Raising a lower bound for paired electrons, a few operators at a time: one S–F σ bond and three lone pairs of sulfur difluoride with its S–F3 bond stretched to 3.75 Å

Sulfur difluoride (F₂S, SMILES FSF, with its heavy atoms numbered from the left), with its S–F3 bond stretched from 1.63 to 3.75 Å. It lies in the xy plane. We keep 8 electrons in 8 localized RHF/cc-pVDZ orbitals, and freeze the other 26. Filled in the mean field: 1 = p(F1), 2 = p(F3), 3 = pz(F3), 4 = σ(S–F3). Empty: 5 = σ*(S–F3), 6 = outer p(F3), 7 = outer pz(F3), 8 = outer p′(F3). Outer orbitals lie beyond the valence shells.

We keep only the states in which every orbital is empty or holds a pair (seniority zero), so that each orbital is a pseudospin. Let b_p remove the pair from orbital p, and n_p = b_p†b_p. Operators on different orbitals commute, b_p b_p = 0 and b_p b_p† = 1 − n_p. Then H = Σ ε_p n_p + Σ_(p<q) [V_pq n_p n_q + K_pq (b_p†b_q + b_q†b_p)], where ε is the energy of a pair, V the repulsion of two pairs and K the exchange integral. It is defined by these rounded values, in millihartree, and any others are zero.
ε1 = −4089, ε2 = −7922, ε3 = −7921, ε4 = −6576, ε5 = −4812, ε6 = −4073, ε7 = −4070, ε8 = −4185
V12 = 524, V13 = 523, V14 = 709, V15 = 1041, V16 = 518, V17 = 516, V18 = 555, V23 = 3150, V24 = 2304, V25 = 1362, V26 = 2609, V27 = 2685, V28 = 2695, V34 = 2305, V35 = 1362, V36 = 2685, V37 = 2610, V38 = 2695, V45 = 1043, V46 = 1996, V47 = 1996, V48 = 1971, V56 = 1216, V57 = 1216, V58 = 1214, V67 = 2339, V68 = 2343, V78 = 2344
K14 = 9, K15 = 41, K18 = 3, K23 = 45, K24 = 30, K25 = 14, K26 = 181, K27 = 19, K28 = 20, K34 = 30, K35 = 14, K36 = 19, K37 = 181, K38 = 20, K45 = 216, K46 = 13, K47 = 13, K48 = 121, K56 = 6, K57 = 6, K58 = 63, K67 = 30, K68 = 30, K78 = 30

E₀ is the lowest energy of this H for 4 pairs. Leaving out states can only raise the energy, so a lower bound for this H is not one for the whole active space. ⟨H⟩ is linear in the moments, the expectation values of normal-ordered products. As H is real, we can take the state to be real, so that a product and its adjoint have the same moment. Minimizing ⟨H⟩ over all values of the moments that meet a chosen set of necessary conditions is a semidefinite program, and gives a lower bound (the moment or sum-of-squares hierarchy, or bootstrap).

The conditions that we impose are:
- Products of occupations have the moments of some probability distribution over determinants with 4 pairs. Any other moment has the box bounds ±0.5.
- The square O†O has ⟨O†O⟩ ≥ 0 for every real combination O of the operators in a chosen basis, so that their moment matrix ⟨A†B⟩ is positive semidefinite. The basis can hold products of b, b† and n on up to two orbitals. The matrix has a block for each change in the number of pairs: b (with nb), b† (with nb†), b†b (with 1, n and nn), bb and b†b†. A moment enters the program when it first appears in H or in a condition, so a larger basis can bring new unknowns. So we test a candidate on the known part of its matrix, leaving out the operators whose products with it are new moments.

This H is small enough to diagonalize, so we do that first. To make a trial state, we take the main kets of the exact lowest state, and optimize and round their amplitudes. This trial state, which we don't normalize, gives an upper bound. Its kets list the orbitals that hold a pair.
ψ = 500|1 2 3 4⟩ − 307|1 2 3 5⟩ − 29|1 3 4 6⟩ − 29|1 2 4 7⟩ + 17|1 3 5 6⟩ + 17|1 2 5 7⟩ − 13|1 2 3 8⟩ − 12|2 3 4 5⟩ − 3|1 2 4 8⟩ − 3|1 3 4 8⟩ − 2|1 2 4 6⟩ − 2|1 3 4 7⟩ + 2|1 4 6 7⟩ + 2|1 2 5 8⟩ + 2|1 3 5 8⟩ + |1 2 5 6⟩ + |1 3 5 7⟩ − |1 5 6 7⟩
Its energy is U ≈ −17151.332, and its correlation energy, counted from its first ket, is 158. The orbitals hold 2.00, 1.99, 1.99, 1.45, 0.55, 0.01, 0.01 and 0.00 electrons. By the gap we mean U minus the lower bound, and by a gain or loss a rise or fall of the lower bound. We also use E₀ to judge our progress and decide when to stop.

We start with these operators in the basis:
Block b: b1, b2, b3, b4, b5, b6, b7, b8
The bound is then −17248.3.

At each step we look for single operators or small groups that would rule out the current minimizer, and shortlist them, mainly by cheap estimates that use ψ. We try each candidate by solving again, and keep the one that raises the bound most per operator. Those that we show or work through are picked afterwards: the winner, and a sample that favours large gains and violations. Choices are made before rounding, and ties or very near ties are broken arbitrarily. Gains, losses and computed bounds follow from the rounded gaps, so a very small gain or loss shows as zero. Moments, matrix entries, weights and other diagnostics are each rounded from unrounded values, so they can disagree in the last digits, or show as zero when small. Numbers are computed in floating point unless they are called proved. Proved bounds are rounded outwards, and the windows between them come from the printed numbers, as do percentages. By the minimizer we mean the optimal moments, taken near their analytic centre if they aren't unique.

In tables, O combines the new operators, and perhaps some already in the basis, so that its square has a negative average at the minimizer.

Steps 1 to 11, showing only what we keep:
step | gap | add | O | ⟨O†O⟩ | in ψ | gain
1 | 97.0 | n2b3 | b3 − 0.9 n2b3 + 0.4 b2 | −0.23 | 0.17 | 28.3
2 | 68.7 | n1b5 | b5 − 0.8 n1b5 + 0.4 b1 | −0.16 | 0.16 | 18.2
3 | 50.5 | n3b4 | b4 − 0.9 n3b4 + 0.5 n2b3 | −0.25 | 0.26 | 17.9
4 | 32.6 | n2b4 | b4 − 0.9 n2b4 + 0.5 b2 | −0.23 | 0.26 | 15.6
5 | 17.04 | n3b2 | b2 + 0.9 b3 − 0.9 n2b3 − 0.9 n3b2 | −0.25 | 0.017 | 6.92
6 | 10.12 | n4b3 | b4 − n3b4 + 0.3 b3 − 0.3 n4b3 | −0.025 | 0.027 | 1.50
7 | 8.62 | n4b2 | b4 − n2b4 + 0.3 b2 − 0.3 n4b2 | −0.022 | 0.027 | 1.44
8 | 7.18 | n1b3 | b3 − 0.9 n1b3 − 0.4 b1 | −0.23 | 0.17 | 0.55
9 | 6.63 | n1b2 | b2 − 0.9 n1b2 − 0.4 b1 | −0.23 | 0.17 | 0.58
10 | 6.05 | n2b6 | b6 − 0.6 n2b6 + 0.06 b2 | −0.0034 | 0.00001 | 0.53
11 | 5.52 | n1b2†, n1b4†, n1b5† | n1b2† + 0.9 n1b4† + 0.5 n1b5† | −0.076 | 0.0060 | 1.59

The dual solution is a certificate: it writes ⟨H⟩ as the bound plus nonnegative terms, such as weighted squares. A term's slack is its value in ψ, so the slacks add up to the gap and show where the bound, or ψ, falls short. In a tight certificate, an operator's square can therefore have a large weight only if the operator nearly annihilates ψ. A certificate's split into squares isn't unique, so squares that we quote in different places can come from different splits. If a square averages to −v at the minimizer, forcing it up to zero should raise the bound by about kv²/2, where k is its stiffness. A new operator often gains more than that, since it allows other squares too. One extra solve gives the stiffness of every square: 1/k = gᵀ(∇²Φ)⁻¹g, where g is the gradient of that average with respect to the independent moments, and Φ = −μ Σ log det is the interior-point solver's barrier, summed over the blocks and scalar inequalities, at the central path's point with μ = gap/200.

Step 12. The gap is 3.93. We try 30 candidates, and show 6.
Slack in each block or other part of the certificate, leaving out any that rounds to zero: determinants 0.60, b 3.19, b† 0.14.
Terms with most slack, taking at most one from each block: the square of b5 + 0.78 b4 + 0.47 b7 − 0.36 n3b4 + … with weight 418 has 1.6.
The off-diagonal moments that lower the minimizer's energy most, relative to ψ, are ⟨b3†b4⟩ = −0.04 (0.00 in ψ; coefficient 60 in ⟨H⟩, counting every term with this moment), ⟨b3†b7⟩ = −0.062 (−0.057 in ψ; coefficient 362 in ⟨H⟩) and ⟨b2†b4⟩ = −0.021 (0.000 in ψ; coefficient 60 in ⟨H⟩).
add | lowest eigenvector of the enlarged matrix | eigenvalue −v | eigenvector's square in ψ | k | kv²/2 | gain
n4b1 | 0.5 b2 + 0.5 b3 − 0.4 n1b3 + 0.3 n4b1 + … | −0.031 | 0.022 | 2.1 | <0.01 | 0.03
n5b2 | 0.5 n5b2 + 0.5 n4b2 + 0.5 n1b5 + 0.4 n2b4 + … | −0.0091 | 0.0022 | 1100 | 0.05 | 0.10
b1†, n4b3† | 0.6 b1† + 0.6 n4b3† + 0.4 n1b4† + 0.2 n1b5† + … | −0.12 | 0.001 | 0.67 | <0.01 | 1.80
b3† | 0.7 b3† + 0.6 n1b4† + 0.4 n1b5† + 0.09 n1b2† | −0.038 | 0.0020 | 2500 | 1.8 | 1.82
n1b3† | 0.7 n1b3† + 0.6 n1b4† + 0.4 n1b5† + 0.09 n1b2† | −0.039 | 0.0020 | 2400 | 1.8 | 1.86
n4b1† | 0.7 n4b1† + 0.7 n1b2† + 0.09 n1b4† | −0.069 | 0.0053 | 0.45 | <0.01 | 0.00
We keep n1b3†.

Step 13. The gap is 2.065. We try 32 candidates, and show 11.
Terms with most slack: the square of b5 − 0.55 n1b5 + 0.29 b4 + 0.16 b8 + … with weight 970 has 0.9; the square of n1b3† + 0.52 n1b2† + 0.48 n1b4† + 0.26 n1b5† with weight 85 has 0.5.
(a) The minimizer has ⟨b1†b3⟩ = 0.030 (0.000 in ψ; coefficient 0 in ⟨H⟩), ⟨n1⟩ = 0.999 and ⟨n1n3⟩ = 0.998. For O = b1† − n1b3†,
⟨O†O⟩ = [1 − ⟨n1⟩] + [⟨n1⟩ − ⟨n1n3⟩] − 2⟨b1†b3⟩ = 0.001 + 0.001 − 0.060 = −0.058, against 0.0037 in ψ.
Adding b1† would give the enlarged matrix the lowest eigenvalue −0.050, whose eigenvector's square has stiffness 160, which suggests a gain of 0.20. It gains 0.460.
(b) The minimizer has ⟨n1⟩ = 0.9991, ⟨n1n3⟩ = 0.9981, ⟨n1n7⟩ = 0.00 and ⟨n1b3†b7⟩ = −0.060. For O = n1b3† + 0.06 n1b7†,
⟨O†O⟩ = [⟨n1⟩ − ⟨n1n3⟩] + 0.0036[⟨n1⟩ − ⟨n1n7⟩] + 0.12⟨n1b3†b7⟩ = 0.0010 + 0.0036 − 0.0072 = −0.0026, against 0.00006 in ψ.
Adding n1b7† would bring in the new moment ⟨n1b4†b7⟩, and give eigenvalue −0.0035 and stiffness 190000, so we expect 1.2. It gains 0.325.
Gains from other candidates: n1b6 → 0.002; n3b7 → 0.166; n5b2 → 0.062; b3† and n1b7† → 0.325; b7† → 0.325; n4b1† → 0.014; n2b3† and n2b7† → 0.188; n4b2† → 0.041; b2b3 and b2b7 → 0.165.
We keep b1†. To see why b1† and n1b5† go together, note that b1†|2 3 4 5⟩ = n1b5†|1 2 3 4⟩. These kets have amplitudes −12 and 500 in ψ, so they cancel in b1† + 0.024 n1b5†. Its square averages to 0.0000031 in ψ, against 0.00042 for b1† alone. The new certificate has b1† in the square of b1† + 0.04 n1b5† + 0.006 n1b4†, with weight 711, and its cross terms with b1† supply 9.1 of the coefficient 18 of ⟨b1†b4⟩ in ⟨H⟩.

Step 14. The gap is 1.605. We try 32 candidates, and show 7.
Off the diagonal, the energy is lowered most by ⟨b3†b7⟩ = −0.0605 (−0.0571 in ψ; coefficient 362 in ⟨H⟩), ⟨b2†b4⟩ = −0.018 (0.000 in ψ; coefficient 60 in ⟨H⟩) and ⟨b4†b5⟩ = −0.4478 (−0.4454 in ψ; coefficient 432 in ⟨H⟩).
The minimizer has ⟨n3n7⟩ = 0.0034 (0.0000 in ψ), ⟨n3⟩ = 1.00, ⟨n7⟩ = 0.0037 and ⟨b3†b7⟩ = −0.061. For O = b3†b7 + 0.06 n3,
⟨O†O⟩ = [⟨n7⟩ − ⟨n3n7⟩] + 0.0036⟨n3⟩ + 0.12⟨b3†b7⟩ = 0.0003 + 0.0036 − 0.0073 = −0.0034, against 0.00001 in ψ.
Adding n3 and b3†b7 would give eigenvalue −0.0034 and stiffness 73000, so we expect 0.42. They gain 0.177.
Other candidates:
add | eigenvector | −v | in ψ | k | kv²/2 | gain
n2b7 | 0.8 n2b7 + 0.5 b7 + 0.05 n2b3 + 0.04 b3 + … | −0.0054 | 0.00004 | 28000 | 0.41 | 0.177
n5b2 | 0.5 n4b2 + 0.5 n5b2 + 0.4 n2b4 + 0.4 b5 + … | −0.010 | 0.0013 | 830 | 0.042 | 0.036
b7† | n1b3† + 0.2 n1b2† + 0.06 b7† + … | −0.0036 | 0.00077 | 190000 | 1.2 | 0.314
n4b1† | 0.7 n4b1† − 0.7 n1b2† − 0.2 n1b3† − 0.08 n1b4† + … | −0.067 | 0.0024 | 0.15 | <0.001 | 0.000
n1b7† | n1b3† + 0.2 n1b2† + 0.06 n1b7† + … | −0.0036 | 0.00077 | 190000 | 1.2 | 0.315
b3†b4†, b4†b7† | b3†b4† + 0.06 b4†b7† | −0.0010 | 0.00002 | 800000 | 0.40 | 0.160
We keep n1b7†. Note that n1b3†|1 2 4 7⟩ = n1b7†|1 2 3 4⟩. These kets have amplitudes −29 and 500 in ψ, so they cancel in n1b3† + 0.058 n1b7†. Its square averages to 0.000056 in ψ, against 0.0033 for n1b3† alone. The new certificate has n1b7† in the square of n1b3† + 0.36 n1b2† + 0.06 n1b7† − 0.03 n1b5† + …, with weight 86.

Step 15. The gap is 1.290. We try 30 candidates, and show 13.
Slack by part: determinants 0.38, b 0.48, b† 0.43.
Terms with most slack: the square of b5 + 0.47 b4 + 0.35 b8 − 0.25 n1b5 + … with weight 472 has 0.31; the square of b1† − 0.52 n1b3† − 0.36 n1b4† − 0.29 n1b2† + … with weight 201 has 0.29.
(a) The minimizer has ⟨n4n6⟩ = 0.0035 (0.0024 in ψ). For A = b4†b6 and B = b4†b2,
⟨A†A⟩ = ⟨n6⟩ − ⟨n4n6⟩ = 0
⟨A†B⟩ = ⟨b2†b6⟩ − ⟨n4b2†b6⟩ = −0.016, ⟨B†B⟩ = ⟨n2⟩ − ⟨n2n4⟩ = 0.28
So O = A + 0.06B has ⟨O†O⟩ = −0.00091, against 0.000011 in ψ.
Adding b4†b2 and b4†b6 would give eigenvalue −0.0010 and stiffness 720000, so we expect 0.36. They gain 0.068.
(b) The minimizer has ⟨n1b2†b5⟩ = 0.027 (0.000 in ψ; coefficient 0 in ⟨H⟩). For A = n1b2†, B = n2b6† and C = n1b5†,
⟨A†A⟩ = ⟨n1⟩ − ⟨n1n2⟩ = 0.0026
⟨A†B⟩ = ⟨n1b2†b6⟩ = −0.059, ⟨B†B⟩ = ⟨n2⟩ − ⟨n2n6⟩ = 1.00
⟨A†C⟩ = ⟨n1b2†b5⟩ = 0.027, ⟨B†C⟩ = ⟨n1n2b5†b6⟩ = 0.00, ⟨C†C⟩ = ⟨n1⟩ − ⟨n1n5⟩ = 0.72
So O = A + 0.06B − 0.04C has ⟨O†O⟩ = −0.0019, against 0.0012 in ψ.
Adding n2b6† would bring in the new moments ⟨n1n2b4†b6⟩ and ⟨n1n2b6†b7⟩, and give eigenvalue −0.0020 and stiffness 52000, so we expect 0.10. It gains 0.114.
(c) The minimizer has ⟨n4b1†b2⟩ = −0.029 (0.000 in ψ; coefficient 0 in ⟨H⟩), ⟨n1⟩ = 0.999, ⟨n4⟩ = 0.723 and ⟨n2n4⟩ = 0.719. For O = b1† + n4b2†,
⟨O†O⟩ = [1 − ⟨n1⟩] + [⟨n4⟩ − ⟨n2n4⟩] + 2⟨n4b1†b2⟩ = 0.001 + 0.004 − 0.058 = −0.053, against 0.0029 in ψ.
Adding n4b2† would bring in the new moment ⟨n1n4b2†b7⟩, and give eigenvalue −0.029 and stiffness 0.14, so we expect less than 0.001. It gains 0.016.
Gains from other candidates: n4b6 → 0.071; n4b7 → 0.070; n4b8 → 0.080; n5b2 → 0.034; n4b1† → 0.000; n2b4† → 0.008; n4b5† → 0.018; n7b4† → 0.025; b2†b4† and b4†b6† → 0.068; b3†b4† and b4†b7† → 0.132.
We keep n2b6†. Note that n1b2†|1 3 4 6⟩ = n2b6†|1 2 3 4⟩. These kets have amplitudes −29 and 500 in ψ, so they cancel in n1b2† + 0.058 n2b6†. Its square averages to 0.000057 in ψ, against 0.0033 for n1b2† alone. The new certificate has n2b6† in the square of n1b2† + 0.14 n1b3† + 0.06 n2b6† + …, with weight 85.

Step 16. The gap is 1.176. We try 31 candidates, and show 8.
Off the diagonal, the energy is lowered most by ⟨b1†b5⟩ = −0.028 (−0.017 in ψ; coefficient 82 in ⟨H⟩), ⟨b4†b5⟩ = −0.4472 (−0.4454 in ψ; coefficient 432 in ⟨H⟩), ⟨b2†b4⟩ = −0.012 (0.000 in ψ; coefficient 60 in ⟨H⟩) and ⟨b2†b6⟩ = −0.0586 (−0.0571 in ψ; coefficient 362 in ⟨H⟩).
The minimizer has ⟨n4n7⟩ = 0.00348 (0.0024 in ψ), ⟨n3⟩ = 1.00, ⟨n7⟩ = 0.00348, ⟨b3†b7⟩ = −0.0586 and ⟨n4b3†b7⟩ = −0.042. For O = b7 − 0.5 n4b7 + 0.04 b3,
⟨O†O⟩ = ⟨n7⟩ + 0.25⟨n4n7⟩ + 0.0016⟨n3⟩ − ⟨n4n7⟩ + 0.08⟨b3†b7⟩ − 0.04⟨n4b3†b7⟩ = 0.00348 + 0.00087 + 0.00160 − 0.00348 − 0.00469 + 0.00168 = −0.00054, against 0.00016 in ψ.
Adding n4b7 would bring in 10 new moments, and give eigenvalue −0.00059 and stiffness 1700000, so we expect 0.30. It gains 0.112.
Other candidates:
add | eigenvector | −v | in ψ | k | kv²/2 | gain
b4†b2, b4†b6 | b4†b6 + 0.06 b4†b2 | −0.00095 | 0.000007 | 790000 | 0.36 | 0.109
b4†b3, b4†b7 | b4†b7 + 0.06 b4†b3 | −0.00095 | 0.000007 | 650000 | 0.29 | 0.110
n1b4 | 0.6 n1b4 − 0.5 n2b6 − 0.5 b7 − 0.2 b4 + … | −0.026 | 0.0005 | 450 | 0.15 | 0.104
n4b6 | 0.8 b6 − 0.5 n4b6 + 0.05 b2 − 0.03 n4b2 + … | −0.00060 | 0.000010 | 2100000 | 0.38 | 0.112
n4b1† | 0.7 n4b1† − 0.5 n1b2† + 0.5 n1b3† − 0.03 n1b4† + … | −0.29 | 0.001 | 0.11 | 0.005 | 0.000
n7b4† | n7b4† + … | −0.00037 | 0.0012 | 170000 | 0.012 | 0.019
n4b8†, n8b4† | n8b4† + 0.03 n4b8† | −0.00061 | 0.000034 | 1200000 | 0.22 | 0.103
We keep n4b7.

Step 17. The gap is 1.064. We try 30 candidates, and show 7.
The minimizer has ⟨n3n8⟩ = 0 (0.0005 in ψ), ⟨n3b4†b8⟩ = −0.0215 (−0.0187 in ψ; coefficient 0 in ⟨H⟩) and ⟨n3n4⟩ = 0.72. For O = n3b8 + 0.03 n3b4,
⟨O†O⟩ = ⟨n3n8⟩ + 0.0009⟨n3n4⟩ + 0.06⟨n3b4†b8⟩ = 0.00000 + 0.00065 − 0.00129 = −0.00064, against 0.000052 in ψ.
Adding n3b8 would bring in 10 new moments, and give eigenvalue −0.0011 and stiffness 390000, so we expect 0.24. It gains 0.073.
Other candidates:
add | eigenvector | −v | in ψ | k | kv²/2 | gain
b8†b4, n3n8 | n3n8 + 0.03 b8†b4 | −0.00064 | 0.000052 | 1000000 | 0.20 | 0.066
n1b4 | 0.6 n1b4 − 0.5 n2b6 − 0.5 b7 − 0.2 b4 + … | −0.033 | 0.0002 | 460 | 0.25 | 0.138
b4† | 0.7 n1b2† + 0.6 b4† − 0.3 n1b4† + 0.2 n1b5† + … | −0.0015 | 0.00056 | 88000 | 0.10 | 0.062
n4b1† | 0.7 n4b1† + 0.7 n1b2† − 0.06 n1b3† + … | −0.26 | 0.002 | 0.10 | 0.003 | 0.000
b3b4, b3b8 | b3b8 + 0.03 b3b4 | −0.00064 | 0.000050 | 1000000 | 0.20 | 0.066
b1†b4†, b1†b5† | 0.7 b1†b4† + 0.7 b1†b5† | −0.0012 | 0 | 240000 | 0.17 | 0.286
We keep b1†b4† and b1†b5†.

Step 18. The gap is 0.778. We try 30 candidates, and show 8.
Slack by part: determinants 0.30, b 0.21, b† 0.27.
Off the diagonal, the energy is lowered most by ⟨b4†b8⟩ = −0.0218 (−0.0187 in ψ; coefficient 242 in ⟨H⟩), ⟨b2†b6⟩ = −0.0586 (−0.0571 in ψ; coefficient 362 in ⟨H⟩) and ⟨b2†b4⟩ = −0.008 (0.000 in ψ; coefficient 60 in ⟨H⟩).
The minimizer has ⟨n4b1†b2⟩ = −0.34 (0.00 in ψ; coefficient 0 in ⟨H⟩), ⟨n1⟩ = 1.00, ⟨n2⟩ = 1.00, ⟨n1n2⟩ = 1.00, ⟨n2n4⟩ = 0.72 and ⟨b1†b2⟩ = 0.00. For O = b1 − 0.9 n2b1 + 0.8 n4b2 − 0.5 b2,
⟨O†O⟩ = ⟨n1⟩ + 0.81⟨n1n2⟩ + 0.64⟨n2n4⟩ + 0.25⟨n2⟩ − 1.8⟨n1n2⟩ + 1.6⟨n4b1†b2⟩ − ⟨b1†b2⟩ − 0.8⟨n2n4⟩ = 2.52 (diagonal) − 2.92 (cross terms) = −0.40, against 0.15 in ψ.
Adding n2b1 would bring in 6 new moments, and give eigenvalue −0.16 and stiffness 0.17, so we expect 0.002. It gains 0.000. The new minimizer satisfies this square mainly by moving ⟨n4b1†b2⟩ from −0.34 to 0.00.
Other candidates:
add | eigenvector | −v | in ψ | k | kv²/2 | gain
n1b4 | 0.6 n1b4 − 0.5 n2b6 − 0.5 b7 − 0.2 b4 + … | −0.028 | 0.0002 | 660 | 0.26 | 0.118
b7† | 0.7 n1b7† − 0.6 b7† − 0.4 n1b2† − 0.1 n2b6† + … | −0.018 | 0.013 | 120 | 0.019 | 0.043
n4b1† | 0.7 n4b1† + 0.7 n1b2† − 0.2 n1b3† + … | −0.35 | 0.002 | 0.071 | 0.004 | 0.000
n4b2† | 0.7 n4b2† + 0.7 b1† − 0.06 n1b3† + … | −0.34 | <0.001 | 0.071 | 0.004 | 0.022
n2b7† | 0.6 n1b7† − 0.6 n2b7† − 0.4 n1b2† − 0.1 n2b6† | −0.016 | 0.014 | 120 | 0.015 | 0.037
b1†b7† | 0.7 b1†b4† + 0.7 b1†b7† | −0.022 | 0.0002 | 370 | 0.090 | 0.051
b2†b4† | 0.7 b1†b4† − 0.7 b2†b4† | −0.34 | <0.001 | 0.071 | 0.004 | 0.000
We keep n1b4. Note that n1b5|1 2 3 5⟩ = n1b4|1 2 3 4⟩. These kets have amplitudes −307 and 500 in ψ, so they cancel in n1b5 + 0.61 n1b4. Its square averages to less than 0.0001 in ψ, against 0.27 for n1b5 alone. The new certificate has n1b4 in the square of n1b5 + 0.82 n1b4 − 0.17 b4 − 0.16 b3 + …, with weight 251.

Step 19. The gap is 0.660. We try 31 candidates, and show 14.
(a) The minimizer has ⟨n1n2b6†b7⟩ = 0.26 (0.00 in ψ; coefficient 0 in ⟨H⟩), ⟨n1n7⟩ = 0.00 and ⟨n2n6⟩ = 0.00. For O = n1b7 − n2b6,
⟨O†O⟩ = ⟨n1n7⟩ + ⟨n2n6⟩ − 2⟨n1n2b6†b7⟩ = 0.00 + 0.00 − 0.52 = −0.52, against 0.003 in ψ.
Adding n1b7 would bring in 6 new moments, and give eigenvalue −0.26 and stiffness 3.1, so we expect 0.10. It gains 0.059.
(b) The minimizer has ⟨n4b1†b2⟩ = −0.10 (0.00 in ψ; coefficient 0 in ⟨H⟩), ⟨n1⟩ = 1.00, ⟨n4⟩ = 0.72, ⟨n1n2⟩ = 1.00 and ⟨n1n4⟩ = 0.72. For O = n1b2† + n4b1†,
⟨O†O⟩ = [⟨n1⟩ − ⟨n1n2⟩] + [⟨n4⟩ − ⟨n1n4⟩] + 2⟨n4b1†b2⟩ = 0.00 + 0.00 − 0.20 = −0.20, against 0.004 in ψ.
Adding n4b1† would bring in the new moments ⟨n4b1†b5⟩ and ⟨n2n4b1†b6⟩, and give eigenvalue −0.12 and stiffness 0.084, so we expect 0.001. It gains 0.000. The new minimizer satisfies this square mainly by moving ⟨n4b1†b2⟩ from −0.10 to 0.00.
(c) The minimizer has ⟨n4n8⟩ = 0.00070 (0.0001 in ψ), ⟨n8⟩ = 0.00070 and ⟨b4†b8⟩ = −0.021. For O = b8 − 0.7 n4b8 + 0.03 b4,
⟨O†O⟩ = ⟨n8⟩ + 0.49⟨n4n8⟩ + 0.0009⟨n4⟩ − 1.4⟨n4n8⟩ + 0.06⟨b4†b8⟩ = 0.00070 + 0.00034 + 0.00065 − 0.00098 − 0.00126 = −0.00055, against 0.000044 in ψ.
Adding n4b8 would bring in 9 new moments, and give eigenvalue −0.00039 and stiffness 3000000, so we expect 0.23. It gains 0.094.
Gains from other candidates: b4†b2 and b4†b6 → 0.056; n4 and b4†b8 → 0.090; n1b6 and n2b7 → 0.088; n3b5 → 0.006; n4b6 → 0.059; n6b4 → 0.001; b8† → 0.014; n4b5† → 0.056; n4b8† and n8b4† → 0.090; b3b4 and b3b8 → 0.035; b3†b4† → 0.000.
We keep n4b8. The new certificate has n4b8 in the square of b8 − n4b8 + 0.07 b4 − 0.04 n1b4 + …, with weight 185.

Step 20. The gap is 0.566. We try 29 candidates, and show 10.
Slack by part: determinants 0.24, b 0.19, b† 0.14.
(a) The minimizer has ⟨n1n2b6†b7⟩ = 0.21 (0.00 in ψ; coefficient 0 in ⟨H⟩), ⟨n1n6⟩ = 0.00 and ⟨n2n7⟩ = 0.00. For O = n1b6 − n2b7,
⟨O†O⟩ = ⟨n1n6⟩ + ⟨n2n7⟩ − 2⟨n1n2b6†b7⟩ = 0.00 + 0.00 − 0.42 = −0.42, against 0.006 in ψ.
Adding n1b6 and n2b7 would bring in 16 new moments, and give eigenvalue −0.21 and stiffness 3.1, so we expect 0.068. They gain 0.065, and separately they gain 0.000 and 0.011.
(b) The minimizer has ⟨n4n6⟩ = 0.00346 (0.0024 in ψ), ⟨n2⟩ = 1.00, ⟨n6⟩ = 0.00346, ⟨b2†b6⟩ = −0.0584 and ⟨n4b2†b6⟩ = −0.042. For O = b6 − 0.5 n4b6 + 0.04 b2,
⟨O†O⟩ = ⟨n6⟩ + 0.25⟨n4n6⟩ + 0.0016⟨n2⟩ − ⟨n4n6⟩ + 0.08⟨b2†b6⟩ − 0.04⟨n4b2†b6⟩ = 0.00346 + 0.00087 + 0.00160 − 0.00346 − 0.00467 + 0.00168 = −0.00052, against 0.00016 in ψ.
Adding n4b6 would bring in 6 new moments, and give eigenvalue −0.00058 and stiffness 1600000, so we expect 0.27. It gains 0.079.
(c) The minimizer has ⟨b2†b3⟩ = −0.0003 (0.0005 in ψ; coefficient 90 in ⟨H⟩). For A = b1†b2† and B = b1†b3†,
⟨A†A⟩ = 1 − ⟨n1⟩ − ⟨n2⟩ + ⟨n1n2⟩ = 0
⟨A†B⟩ = ⟨b2†b3⟩ − ⟨n1b2†b3⟩ = −0.00037, ⟨B†B⟩ = 1 − ⟨n1⟩ − ⟨n3⟩ + ⟨n1n3⟩ = 0
So O = A + B has ⟨O†O⟩ = −0.00074, against 0 in ψ.
Adding b1†b2† and b1†b3† would give eigenvalue −0.00053 and stiffness 610000, so we expect 0.086. They gain 0.050, and separately they gain 0.002 and 0.002.
Gains from other candidates: b4†b2 and b4†b6 → 0.077; n1b7 → 0.054; n4b2† → 0.065; n2b7† → 0.047; n4b3† → 0.011; n4b8† → 0.017; b1†b3† → 0.002.
We keep n4b6. Note that n4b6|1 3 4 6⟩ = n4b2|1 2 3 4⟩. These kets have amplitudes −29 and 500 in ψ, so they cancel in n4b6 + 0.058 n4b2. Its square averages to 0.000013 in ψ, against 0.0024 for n4b6 alone. The new certificate has n4b6 in the square of n4b6 + 0.67 n4b7 − 0.52 b6 + 0.06 n4b2 + …, with weight 2740.

Step 21. The gap is 0.487. We try 29 candidates, and show 7.
Terms with most slack: 224⟨n1n2n3n8⟩ has 0.11; the square of n1b3† + 0.81 n1b2† − 0.67 b1† + 0.21 n1b4† + … with weight 146 has 0.11.
Off the diagonal, the energy is lowered most by ⟨b2†b4⟩ = −0.006 (0.000 in ψ; coefficient 60 in ⟨H⟩), ⟨b4†b8⟩ = −0.0203 (−0.0187 in ψ; coefficient 242 in ⟨H⟩) and ⟨b3†b4⟩ = −0.005 (0.000 in ψ; coefficient 60 in ⟨H⟩).
add | eigenvector | −v | in ψ | k | kv²/2 | gain
b7†b3, n2n7 | n2n7 + 0.06 b7†b3 | −0.0010 | 0.00002 | 260000 | 0.13 | 0.072
n1b6, n2b7 | 0.7 n2b7 − 0.7 n1b6 + … | −0.20 | <0.001 | 3.0 | 0.060 | 0.130
n1b7 | 0.7 n1b7 − 0.7 n2b6 + … | −0.20 | <0.001 | 3.0 | 0.060 | 0.053
n2b7 | 0.8 n2b7 + 0.5 b7 + 0.08 n4b7 + 0.04 n2b3 + … | −0.0016 | 0.00002 | 90000 | 0.12 | 0.077
n3b6 | 0.8 n3b6 + 0.5 b6 + 0.04 n3b2 + 0.03 b2 + … | −0.00095 | 0.000018 | 52000 | 0.023 | 0.008
n4b1† | 0.7 n4b1† + 0.6 n1b2† + 0.4 n1b3† + … | −0.16 | 0.001 | 0.072 | 0.001 | 0.000
b2b3, b2b7 | b2b7 + 0.06 b2b3 | −0.0010 | <0.00001 | 260000 | 0.13 | 0.073
We keep n2b7. The new certificate has n2b7 in the square of n2b7 − 0.49 b7 + 0.14 n2b6 + 0.06 n2b3 + …, with weight 4537.

Step 22. The gap is 0.410. We try 30 candidates, and show 11.
(a) The minimizer has ⟨n1n2b6†b7⟩ = 0.19 (0.00 in ψ; coefficient 0 in ⟨H⟩), ⟨n1n6⟩ = 0.00 and ⟨n2n7⟩ = 0.00. For O = n1b6 − n2b7,
⟨O†O⟩ = ⟨n1n6⟩ + ⟨n2n7⟩ − 2⟨n1n2b6†b7⟩ = 0.00 + 0.00 − 0.38 = −0.38, against 0.006 in ψ.
Adding n1b6 would bring in 6 new moments, and give eigenvalue −0.19 and stiffness 3.1, so we expect 0.056. It gains 0.053.
(b) The minimizer has ⟨n3b1†b4⟩ = −0.017 (0.011 in ψ; coefficient 0 in ⟨H⟩), ⟨n1⟩ = 0.999, ⟨n3⟩ = 0.997, ⟨n1n5⟩ = 0.27, ⟨n3n4⟩ = 0.723, ⟨b1†b5⟩ = −0.020 and ⟨n1n3b4†b5⟩ = −0.444. For O = b1† + 0.8 n3b4† + 0.5 n1b5†,
⟨O†O⟩ = [1 − ⟨n1⟩] + 0.64[⟨n3⟩ − ⟨n3n4⟩] + 0.25[⟨n1⟩ − ⟨n1n5⟩] + 1.6⟨n3b1†b4⟩ + ⟨b1†b5⟩ + 0.8⟨n1n3b4†b5⟩ = 0.001 + 0.175 + 0.182 − 0.027 − 0.020 − 0.355 = −0.044, against 0.0012 in ψ.
Adding n3b4† would bring in the new moment ⟨n1n3b4†b7⟩, and give eigenvalue −0.025 and stiffness 4.6, so we expect 0.001. It gains 0.000.
Gains from other candidates: the constant, b6†b7 and n1n2 → 0.050; n2, b6†b7 and n1n2 → 0.052; n2, b7†b6 and n1n2 → 0.052; n1b7 → 0.053; b7† → 0.053; n4b2† → 0.011; n2b7† → 0.052; n4b5† → 0.028; b3†b4† → 0.000.
We keep n1b6.

Step 23. The gap is 0.357. We try 30 candidates, and show 10.
Slack by part: determinants 0.103, b 0.151, b† 0.103.
Terms with most slack: 206⟨n1n2n3n8⟩ has 0.10; the square of n1b2† + n1b3† − 0.86 b1† + 0.21 n1b4† + … with weight 128 has 0.09; the square of b8 + 0.59 n2b7 + 0.36 b7 + 0.3 n1b6 + … with weight 663 has 0.06.
(a) The minimizer has ⟨n2n3n8⟩ = 0 (0.0005 in ψ), ⟨n2n8⟩ = 0.0001 (0.0005 in ψ), ⟨n1n2n8⟩ = 0.0001 (0.0005 in ψ), ⟨n4⟩ = 0.73, ⟨n1n8⟩ = 0.0007, ⟨n3n8⟩ = 0.0005, ⟨n1n3n8⟩ = 0.0005, ⟨n1b4†b8⟩ = −0.020, ⟨n2b4†b8⟩ = −0.0202 and ⟨n3b4†b8⟩ = −0.020. For O = n2b8 + 0.6 n3b8 + 0.4 n1b8 + 0.06 b4,
⟨O†O⟩ = ⟨n2n8⟩ + 0.36⟨n3n8⟩ + 0.16⟨n1n8⟩ + 0.0036⟨n4⟩ + 1.2⟨n2n3n8⟩ + 0.8⟨n1n2n8⟩ + 0.12⟨n2b4†b8⟩ + 0.48⟨n1n3n8⟩ + 0.072⟨n3b4†b8⟩ + 0.048⟨n1b4†b8⟩ = 0.00302 (diagonal) − 0.00450 (cross terms) = −0.00148, against 0.00018 in ψ.
Adding n1b8, n2b8 and n3b8 would bring in 22 new moments, and give eigenvalue −0.0012 and stiffness 94000, so we expect 0.068. They gain 0.110, and separately they gain 0.001, 0.001 and 0.001.
(b) The minimizer has ⟨n2n3n8⟩ = 0 (0.0005 in ψ) and ⟨n2n8⟩ = 0.0001 (0.0005 in ψ). For A = n2n8, B = n3n8 and C = b8†b4,
⟨A†A⟩ = ⟨n2n8⟩ = 0.0001
⟨A†B⟩ = ⟨n2n3n8⟩ = 0, ⟨B†B⟩ = ⟨n3n8⟩ = 0.0005
⟨A†C⟩ = ⟨n2b4†b8⟩ = −0.020, ⟨B†C⟩ = ⟨n3b4†b8⟩ = −0.020, ⟨C†C⟩ = ⟨n4⟩ − ⟨n4n8⟩ = 0.73
So O = A + 0.7B + 0.05C has ⟨O†O⟩ = −0.0012, against 0.00009 in ψ.
Adding b8†b4, n2n8 and n3n8 would give eigenvalue −0.00083 and stiffness 430000, so we expect 0.15. They gain 0.102.
Gains from other candidates: b2† and b3† → 0.011; n4b1† → 0.000; n3b4† → 0.000; n4b3† → 0.011; n4b5† → 0.026; n4b8† → 0.012; b1†b2† and b1†b3† → 0.053; b3†b4† → 0.000.
We keep n1b8, n2b8 and n3b8. The new certificate has n1b8 in the square of n1b8 − 0.58 b8 − 0.17 n1b6 + 0.11 n2b6 + …, with weight 3131.

With 28 operators added, the bound is −17151.579 and the gap is 0.247. We stop here, because little is left to gain in this way.

Gains from completing one block: b†b → 0.134; b → 0.086; b† → 0.134; bb → 0.000; b†b† → 0.098.
Putting every allowed operator into the basis would leave a gap of 0.113.

To see which of the first 18 choices still matter, we take each out of the final basis in turn:
operators | gain when added | loss if removed now
n2b3 | 28.3 | 0.073
n1b5 | 18.2 | 0.108
n3b4 | 17.9 | 0.108
n2b4 | 15.6 | 0.113
n3b2 | 6.92 | 0.002
n4b3 | 1.50 | 0.147
n4b2 | 1.44 | 0.143
n1b3 | 0.55 | 1.758
n1b2 | 0.58 | 1.258
n2b6 | 0.53 | 0.136
n1b2†, n1b4†, n1b5† | 1.59 | 4.13
n1b3† | 1.86 | 1.997
b1† | 0.460 | 0.644
n1b7† | 0.315 | 0.352
n2b6† | 0.114 | 0.210
n4b7 | 0.112 | 0.147
b1†b4†, b1†b5† | 0.286 | 0.265
n1b4 | 0.118 | 0.096

The sum-of-squares certificate for the conditions that we chose, rounded to rational numbers and verified in exact arithmetic, proves E₀ ≥ −17151.579. These are some of its main squares:
weight | operator | slack
6856 | n1b6 − 0.5 b6 − 0.08 n1b8 + 0.06 n1b2 + … | 0.015
4850 | n2b7 − 0.49 b7 − 0.2 n2b6 + 0.16 n2b8 + … | 0.009
3179 | b8 − 0.57 n1b8 − 0.26 n4b8 − 0.08 b7 + … | 0.008
2074 | n1b8 + 0.14 n2b6 − 0.13 n4b8 − 0.07 b7 + … | 0.015
1714 | b7 − 0.45 n4b7 + 0.44 n2b6 − 0.25 n4b6 + … | 0.021
1255 | b6 − 0.76 n2b6 − 0.34 n4b6 + 0.23 n4b7 + … | 0.005

With the trial state, we have proved −17151.579 ≤ E₀ ≤ −17151.332, a window of 0.247, or 0.16% of ψ's correlation energy. Our earlier diagonalization gave E₀ ≈ −17151.445, so the lower bound is off by 0.134 and the upper by 0.113.